Contact forces on a line: energy bounds for AAAABBB with masses 4 : 1

Particles on a continuous line, at zero total momentum, have H = Σpᵢ²/2mᵢ − Σgᵢⱼ δ(xᵢ − xⱼ), with ħ = 1, masses m_A = 4 and m_B = 1, and couplings g_AA = 0, g_AB = 2 and g_BB = 3. Like particles are bosons. Bound the bottom E of the spectrum of AAAABBB, and test its stability.

Bounds given as decimals are rounded outwards (lower ones down, upper ones up), and decimal values of ε down. Percentages come from the printed numbers.

Pairs. If the kinetic energy is shared out as Σaᵢⱼpᵢⱼ², with pᵢⱼ conjugate to xᵢ − xⱼ, each attractive pair contributes at least −g²/4a. With μ the reduced mass, the naive a = 1/(12μ) drops the pairs' overall motion, and Hall and Post's a = (mᵢ + mⱼ)/(2μΣm) does not. Their optimized version also mixes spectators' momenta into each pᵢⱼ (particles are numbered alphabetically). Percentages are gaps to the best upper bound, relative to its size.
The attractive pairs AB and BB get a = (5/48, 1/6) and E ≥ 12 × (−48/5) + 3 × (−27/2) = −1557/10 (154%), or a = (25/152, 2/19) and E ≥ 12 × (−152/25) + 3 × (−171/8) ≥ −137.09 (124%). With p₁₅ = (p₁ − p₅)/2 + (3/64)(p₂ + p₃ + p₄) + (1/16)(p₆ + p₇) and p₅₆ = (p₅ − p₆)/2, the shares can be a = (0.20283, 0.32438), rounded down, and E ≥ −79.98 (30%).

Orderings. Cut space into the orderings of the particles, and split each contact's g into shares y and y′ for the two orderings that meet there. In one ordering, give the particles numbers u that step up by y from left to right. Completing the squares |∂ᵢΨ + 2mᵢuᵢΨ|², with Σmu shifted to 0, absorbs those shares and leaves the energy ε = −2[Σmu² − (Σmu)²/Σm], so E ≥ min ε. One choice is y = g/2. Another is Barta's, 2mᵢuᵢ = −∂ᵢ ln ψ for ψ = exp(−Σκᵢⱼ|xᵢ − xⱼ|) with κ = μg, and then ε is ψ's local energy. Mirror images are counted together.
Here κ = 0 (AA), 8/5 (AB) and 3/2 (BB).
ordering | ε for y = g/2 | 2mu from ψ | its ε
AAAABBB | −771/19 | −24/5, −24/5, −24/5, −24/5, 17/5, 32/5, 47/5 | −2049/25
AAABABB | −1213/19 | −24/5, −24/5, −24/5, 1/5, −8/5, 32/5, 47/5 | −1841/25
AAABBAB | −1939/19 | −24/5, −24/5, −24/5, 1/5, 16/5, 8/5, 47/5 | −1457/25
AAABBBA | −3171/19 | −24/5, −24/5, −24/5, 1/5, 16/5, 31/5, 24/5 | −897/25
AABAABB | −1165/19 | −24/5, −24/5, −3, −8/5, −8/5, 32/5, 47/5 | −1889/25
AABABAB | −2192/19 | −24/5, −24/5, −3, −8/5, 16/5, 8/5, 47/5 | −301/5
AABABBA | −3391/19 | −24/5, −24/5, −3, −8/5, 16/5, 31/5, 24/5 | −189/5
AABBAAB | −2177/19 | −24/5, −24/5, −3, 0, 8/5, 8/5, 47/5 | −1377/25
AABBABA | −3633/19 | −24/5, −24/5, −3, 0, 8/5, 31/5, 24/5 | −817/25
AABBBAA | −209 | −24/5, −24/5, −3, 0, 3, 24/5, 24/5 | −513/25
ABAAABB | −861/19 | −24/5, −31/5, −8/5, −8/5, −8/5, 32/5, 47/5 | −2193/25
ABAABAB | −1616/19 | −24/5, −31/5, −8/5, −8/5, 16/5, 8/5, 47/5 | −1809/25
ABAABBA | −2639/19 | −24/5, −31/5, −8/5, −8/5, 16/5, 31/5, 24/5 | −1249/25
ABABAAB | −2000/19 | −24/5, −31/5, −8/5, 0, 8/5, 8/5, 47/5 | −1681/25
ABABABA | −176 | −24/5, −31/5, −8/5, 0, 8/5, 31/5, 24/5 | −1121/25
ABBAAAB | −1631/19 | −24/5, −31/5, −16/5, 8/5, 8/5, 8/5, 47/5 | −1809/25
BAAAABB | −301/19 | −47/5, −8/5, −8/5, −8/5, −8/5, 32/5, 47/5 | −2753/25
BAAABAB | −784/19 | −47/5, −8/5, −8/5, −8/5, 16/5, 8/5, 47/5 | −2369/25
BAABAAB | −48 | −47/5, −8/5, −8/5, 0, 8/5, 8/5, 47/5 | −2241/25
Halving is limited by AABBBAA, where u = (0, 0, 1, 5/2, 4, 5, 5) and E ≥ −2[893/4 − (95/2)²/19] = −209 (241%). Barta's choice is limited by BAAAABB, and gives E ≥ −2753/25 (80%).

Best shares. Maximizing min ε, with y + y′ ≥ g at each contact, is a convex problem, whose solution is rounded here. The last column compares its multipliers with the orderings' probabilities in the best one-term trial state, each rounded so that they add up to 1.
ordering | y | ε | probability
AAAABBB | 0, 0, 0, 1.79, 1.5, 1.5 | −63.70 | 0.062 / 0.054
AAABABB | 0, 0, 0.77, 0.21, 2.48, 1.5 | −63.93 | 0.063 / 0.058
AAABBAB | 0, 0, 0.79, 1.5, −0.48, 3.23 | −63.92 | 0.054 / 0.058
AAABBBA | 0, 0, 0.83, 1.5, 1.5, −1.23 | −63.83 | 0.033 / 0.055
AABAABB | 0, −0.22, 1.23, 0, 2.52, 1.5 | −63.57 | 0.065 / 0.058
AABABAB | 0, −0.23, 1.21, 1.44, −0.52, 3.24 | −63.82 | 0.057 / 0.058
AABABBA | 0, −0.22, 1.17, 1.5, 1.5, −1.24 | −63.66 | 0.036 / 0.055
AABBAAB | 0, −0.22, 1.5, 0.56, 0, 3.27 | −63.84 | 0.053 / 0.058
AABBABA | 0, −0.2, 1.5, 0.5, 2.19, −1.27 | −63.90 | 0.035 / 0.055
AABBBAA | 0, −0.19, 1.5, 1.5, −0.19, 0 | −63.92 | 0.015 / 0.027
ABAAABB | −1.16, 2.22, 0, 0, 2.52, 1.5 | −63.87 | 0.069 / 0.058
ABAABAB | −1.21, 2.23, 0, 1.48, −0.52, 3.22 | −63.90 | 0.063 / 0.058
ABAABBA | −1.22, 2.22, 0, 1.53, 1.5, −1.22 | −63.84 | 0.042 / 0.055
ABABAAB | −1.24, 2.22, 0.43, 0.52, 0, 3.25 | −63.73 | 0.060 / 0.058
ABABABA | −1.25, 2.2, 0.47, 0.47, 2.2, −1.25 | −64.32 | 0.021 / 0.027
ABBAAAB | −1.21, 1.5, 1.57, 0, 0, 3.22 | −63.94 | 0.058 / 0.058
BAAAABB | 3.16, 0, 0, 0, 2.52, 1.5 | −63.80 | 0.088 / 0.060
BAAABAB | 3.21, 0, 0, 1.5, −0.52, 3.21 | −63.60 | 0.084 / 0.060
BAABAAB | 3.24, 0, 0.5, 0.5, 0, 3.24 | −63.96 | 0.042 / 0.030
So E ≥ −64.32, and with six decimals in y, E ≥ −63.81 (4.1%, 0.2 s).

Upper bounds. The state exp(−Σ c × gap between neighbours) is continuous if each rate c depends only on the two groups that the gap separates, and an ordering then has weight Π1/c, as does its mirror image.
Barta's ψ has c = 24/5 (A|AAABBB), 47/5 (B|AAAABB), 48/5 (AA|AABBB), 11 (AB|AAABB), 79/5 (BB|AAAAB), 72/5 (AAA|ABBB), 63/5 (AAB|AABB), 71/5 (ABB|AAAB) and 96/5 (BBB|AAAA), and the weighted mean of its ε gives E ≤ −53.62. Rates (8.5, 8.1, 14, 14, 14, 17, 17, 17, 18) give −60.48, and a sum of six such terms gives −61.32 (9.2 s).

Result. The same method bounds the fragments, whose energies are the break-up thresholds. For the whole cluster, −63.81 ≤ E ≤ −61.32. The thresholds obey E(AAABBB) ≥ −47.51, E(AABBB) + E(AA) ≥ −32.68, E(AAAABB) ≥ −30.68 and E(AAABB) + E(AB) ≥ −23.57, and the rest are no lower than the last, so AAAABBB is stable by at least 13.